Where are the electrons of the mercury atom?

The mercury atom has 80 electrons and a fixed nucleus, with H = Σᵢ(−½∇ᵢ² − 80/rᵢ) + W (continuum, nonrelativistic, atomic units), where W sums 1/rᵢⱼ over 3160 pairs. Let n count the electrons within R of the nucleus. Bound ⟨n⟩ in an exact ground state, of energy E, for R = 0.025, 0.088, 0.24, 0.76 and 3.3 bohr.

Bounds are rounded outwards (lower ones down, upper ones up). The gap and percentages come from the printed numbers.

The Hartree–Fock determinant [Xe] 4f¹⁴ 5d¹⁰ 6s² ¹S gives E ≤ −18408. So for any number t, a lower bound L on H + tn gives, in the ground state, t⟨n⟩ ≥ L − E ≥ L + 18408. Smearing the 80 electrons to Gaussians of width s lowers their repulsion, and their difference from a screening charge (charges q shaped like exp(−r²/a²)) has a positive Coulomb energy. Dropping that square gives Onsager's inequality W ≥ Σᵢu(rᵢ) − D, with u(r) = maxₛ[Σq erf(r/√(a² + s²))/r − 1/(√(2π)s)] and D = ΣΣqq′/√(π(a² + a′²)). That leaves independent electrons, whose lowest levels we add up. At t = 0, (q, a) = (3.8, 0.027), (15.6, 0.1), (35.8, 0.33), (23.5, 0.99) gives D ≤ 7320.28 (the unrounded sum of self-energies near 213, 971, 1549, 223 and cross terms near 646, 464, 102, 1828, 416, 910). At a few radii, with one term for each Gaussian and the smeared electron's self-energy last, adding the terms as rounded:

r | best s | u(r) | screened charge 80 − ru
0.01 | 0.014 | 136 + 174 + 122 + 27 − 28 = 431 | 75.7
0.03 | 0.018 | 102 + 168 + 122 + 27 − 22 = 397 | 68.1
0.1 | 0.038 | 37.9 + 127.0 + 118.0 + 26.7 − 10.5 = 299.1 | 50.1
0.3 | 0.090 | 12.7 + 51.9 + 93.7 + 25.9 − 4.4 = 179.8 | 26.1
1 | 0.31 | 3.80 + 15.60 + 35.74 + 19.44 − 1.29 = 73.29 | 6.7
3 | 1.2 | 1.27 + 5.20 + 11.93 + 7.78 − 0.33 = 25.85 | 2.5

Lower bounds on the filled levels of −½∇² − 80/r + u are 1s² −2784.01, 2s² −470.61, 2p⁶ −454.32, 3s² −112.76, 3p⁶ −104.70, 3d¹⁰ −89.24, 4s² −24.97, 4p⁶ −21.39, 4d¹⁰ −14.69, 4f¹⁴ −5.65, 5s² −4.22, 5p⁶ −3.01, 5d¹⁰ −1.08, 6s² −0.71, so E ≥ −11424.28 − 7320.28 ≥ −18745. That gap, 337 or 1.8% of the upper bound's size, gets divided by t, so t can't be small, while a large t distorts the atom.

The term tn is a barrier of radius R for t > 0, which bounds the count from below, and a well for t < 0, which bounds it from above. The screening is refitted each time. The table has the best t tried from a round series, and, if that gives information, a smaller and a larger one.

R | t | L | count
0.025 | 700 | −17426 | ≥ 1.4
0.025 | 1500 | −16098 | ≥ 1.5
0.025 | 3000 | −14257 | ≥ 1.3
0.025 | −700 | −20220 | ≤ 2.6
0.025 | −1500 | −22138 | ≤ 2.5
0.025 | −3000 | −26746 | ≤ 2.8
0.088 | 150 | −17306 | ≥ 7.3
0.088 | 300 | −16036 | ≥ 7.9
0.088 | 700 | −13749 | ≥ 6.6
0.088 | −150 | −20367 | ≤ 13.1
0.088 | −300 | −22220 | ≤ 12.8
0.088 | −700 | −28392 | ≤ 14.3
0.24 | 50 | −17393 | ≥ 20.3
0.24 | 100 | −16186 | ≥ 22.2
0.24 | 200 | −14473 | ≥ 19.6
0.24 | −50 | −20252 | ≤ 36.9
0.24 | −100 | −21993 | ≤ 35.9
0.24 | −200 | −26140 | ≤ 38.7
0.76 | 15 | −17878 | ≥ 35.3
0.76 | 30 | −17138 | ≥ 42.3
0.76 | 70 | −15663 | ≥ 39.2
0.76 | −20 | −20037 | ≤ 81.5 (no information)
0.76 | −50 | −22265 | ≤ 77.2
0.76 | −100 | −26177 | ≤ 77.7
3.3 | 15 | −17725 | ≥ 45.5
3.3 | 30 | −16868 | ≥ 51.3
3.3 | 70 | −15080 | ≥ 47.5
3.3 | −700 | −74744 | ≤ 80.5 (no information)

For the barrier of height 1500 and radius 0.025, (q, a) = (3.8, 0.032), (16.2, 0.11), (34.5, 0.33), (24.4, 1) gives D ≤ 7123.72 and, per electron, the lower bounds 1s² −1788.58, 2p⁶ −416.51, 2s² −388.61, 3s² −95.62, 3p⁶ −95.61, 3d¹⁰ −91.71, 4s² −21.12, 4p⁶ −19.52, 4d¹⁰ −15.56, 4f¹⁴ −6.29, 5s² −3.41, 5p⁶ −2.65, 5d¹⁰ −1.16, 6s² −0.57, so H + tn ≥ −8973.92 − 7123.72 ≥ −16098. Hence ⟨n⟩ ≥ (−16098 + 18408)/1500 ≥ 1.5.

For the well of depth 1500 and radius 0.025, (q, a) = (4.7, 0.025), (15.4, 0.1), (35.3, 0.33), (23.4, 0.99) gives D ≤ 7589.79 and, per electron, the lower bounds 1s² −3959.94, 2p⁶ −546.33, 2s² −520.47, 3p⁶ −124.09, 3s² −122.22, 3d¹⁰ −86.00, 4s² −27.13, 4p⁶ −25.93, 4d¹⁰ −13.84, 4f¹⁴ −4.96, 5s² −4.60, 5p⁶ −3.80, 5d¹⁰ −0.93, 6s² −0.71, so H + tn ≥ −14548.18 − 7589.79 ≥ −22138. Hence ⟨n⟩ ≤ (−22138 + 18408)/(−1500) ≤ 2.5.

Taking the best rows, and that the count lies between 0 and 80:

R | subshells with ⟨r⟩ < R | determinant's count | certified count | enclosed charge 80 − ⟨n⟩
0.025 | 1s | 2.0 | 1.5 to 2.5 | 77.5 to 78.5
0.088 | 1s 2s 2p | 10.0 | 7.9 to 12.8 | 67.2 to 72.1
0.24 | 1s 2s 2p 3s 3p 3d | 27.9 | 22.2 to 35.9 | 44.1 to 57.8
0.76 | 1s 2s 2p 3s 3p 3d 4s 4p 4d 4f | 60.0 | 42.3 to 77.2 | 2.8 to 37.7
3.3 | 1s 2s 2p 3s 3p 3d 4s 4p 4d 4f 5s 5p 5d | 79.0 | 51.3 to 80.0 | 0.0 to 28.7

The intervals span 50%, 49%, 49%, 58% and 36% of the determinant's counts. On average at most 28.7 electrons lie beyond 3.3 bohr.